Bose–Hubbard model on the edge-centred triangular lattice at filling 3/4

Each site of the infinite edge-centred triangular lattice (a B site divides each bond of a triangular lattice of A sites) holds any number of bosons, n = b†b. An A site (1/4 of all) has 6 neighbours, and a B site has 2 neighbours.
H = −Σ_⟨ij⟩ K_ij + Σ u_i, with K_ij = b_i†b_j + h.c. and u = 5n(n − 1).
Bound e, the lowest energy per site at mean density ⟨n⟩ = 3/4.

Bounds and percentage ranges are rounded outwards (lower ends down, upper ends up). Gaps and other percentages come from the printed numbers.

Anderson's bound writes H as a sum of overlapping cluster Hamiltonians h, each at least its lowest level. A chemical potential handles the density: replacing u by v = u + 0.22n shifts e by 0.165. Each h conserves N = Σ n, so small N can be diagonalized (levels at or near the minimum are rounded down, to certified floors). For the tail of large N, h is bounded by a sum of one-site floors, since ±K_ij ≤ n_i + n_j.
A bond, from A to B, has h = −K₁₂ + (1/6)v₁ + ½v₂. On |0, 2⟩, |1, 1⟩, |2, 0⟩ it is [5.22, −√2, 0; −√2, 11/75, −√2; 0, −√2, 1.74]. For N = 0…3 the lowest levels are 0, −0.9274, −0.9283, 0.365. For whole n the floor is (5/6)n² − (539/300)n ≥ 3n − 6.89 on A and 2.5n² − 3.39n ≥ 3n − 3.89 on B, so h ≥ 3N − 10.78, which is at least 1.22 from N = 4 on. So e ≥ −0.165 + 3/2 × (−0.9283) ≥ −1.558.

For the star of bonds around an A site, let h be u − 0.72n at the centre, plus the mean of 3u − 2.16n − 6K over its 6 neighbours. For N = 0…9 the lowest levels are 0, −2.996, −4.712, −5.934, −6.765, −7.2137, −7.212, −6.525, −4.396, −1.393. For whole n the floor is 5n² − 11.72n ≥ 4n − 11.44 on the centre and 2.5n² − 3.86n ≥ 4n − 5.72 on each of 6 tips, so h ≥ 4N − 45.76, which is at least −5.76 from N = 10 on. The stars add up to H with u replaced by u − 0.72n, so e ≥ 0.54 + 1/4 × (−7.2137) ≥ −1.264.

Trial states bound e from above. The best Gutzwiller product of one-site states that was found has probabilities P(0), P(1), … ≈ 0.278, 0.604, 0.113, 0.005, <0.001, … with |⟨b⟩| = 0.82 on A, and 0.314, 0.655, 0.031, <0.001, … with |⟨b⟩| = 0.66 on B. From its unrounded amplitudes, on-site energy 0.563 and hopping −1.629 give e ≤ −1.066. Products of clusters of 2 and 1 sites, holding 1/6 of the bonds, give −1.079. Those of 4 sites, holding 1/2 of the bonds, give −1.109.

In the table, a cluster's bonds first have equal weights within a class, each with its share of its ends. Then each u, n and bond gets its own weight. The chemical potential is optimized for every entry. Sectors up to the listed N (lower for a row's smaller clusters) are certified one by one, on symmetric states, which hold the lowest level by Perron–Frobenius. A double star is a bond and every bond that touches it. Gaps from the reweighted bounds to −1.109 are relative to T = 1.65, the size of the hopping energy in the cluster product.
clusters | sites | N ≤ | states in the largest sector | e ≥ (equal) | e ≥ (reweighted) | gap | seconds
bonds | 2 | 24 | 25 | −1.557 | −1.557 | 27% | 0.1
hexagons | 6 | 12 | 1103 | −1.322 | −1.322 | 13% | 0.3
stars | 7, 3 | 14 | 388 | −1.306 | −1.264 | 9.4% | 0.5
double stars | 8 | 24 | 64061 | −1.269 | −1.251 | 8.6% | 50

Once averaged over the lattice's symmetries, a state has the same ⟨n⟩, ⟨u⟩ and ⟨K⟩ throughout each class, and reweighting exploits that. The optimum of the equally weighted double stars has these uncertified averages:
part | averages | its best share of the class's u or K
α: 1 B site of degree 2 | ⟨n⟩ = 0.72, ⟨u⟩ = 0.27 | 0.25
β: 1 A site of degree 6 | ⟨n⟩ = 0.85, ⟨u⟩ = 1.25 | 0.99
γ: 5 B sites of degree 1 | ⟨n⟩ = 0.71, ⟨u⟩ = 0.25 | 0.75
δ: 1 A site of degree 1 | ⟨n⟩ = 0.86, ⟨u⟩ = 0.95 | 0.01
1 bond α–β | ⟨K⟩ = 1.08 | 0.20
5 bonds β–γ | ⟨K⟩ = 1.18 | 0.76
1 bond α–δ | ⟨K⟩ = 1.25 | 0.04
After reweighting, ⟨u⟩ = 0.26 on B sites, ⟨u⟩ = 1.06 to 1.22 on A sites and ⟨K⟩ = 1.17 on bonds. Leaving the weights of n, of u or of the bonds unoptimized gives −1.252, −1.263 or −1.266. With all weights free, also making equivalent sites agree on every P(n) up to n = 4 gives −1.250. At the reweighted optimum (−1.251) the 8-site cluster has N = 6. Thus −1.250 ≤ e ≤ −1.109, and the Gutzwiller bound is too high by 2.6% to 12% of T.

With the hopping scaled by s, using reweighted stars:
s | e ≥ | Gutzwiller e ≤ | its largest |⟨b⟩|
1/4 | −0.212 | −0.169 | 0.56
1/2 | −0.495 | −0.393 | 0.65
3/4 | −0.847 | −0.692 | 0.75
5/4 | −1.734 | −1.501 | 0.88
3/2 | −2.242 | −1.979 | 0.92
2 | −3.327 | −3.024 | 0.97
As e is concave in s, the true hopping energy at s = 1 is at least (−3.327 + 1.109)/1 = −2.218 and at most (−1.109 + 0.495)/0.5 = −1.228.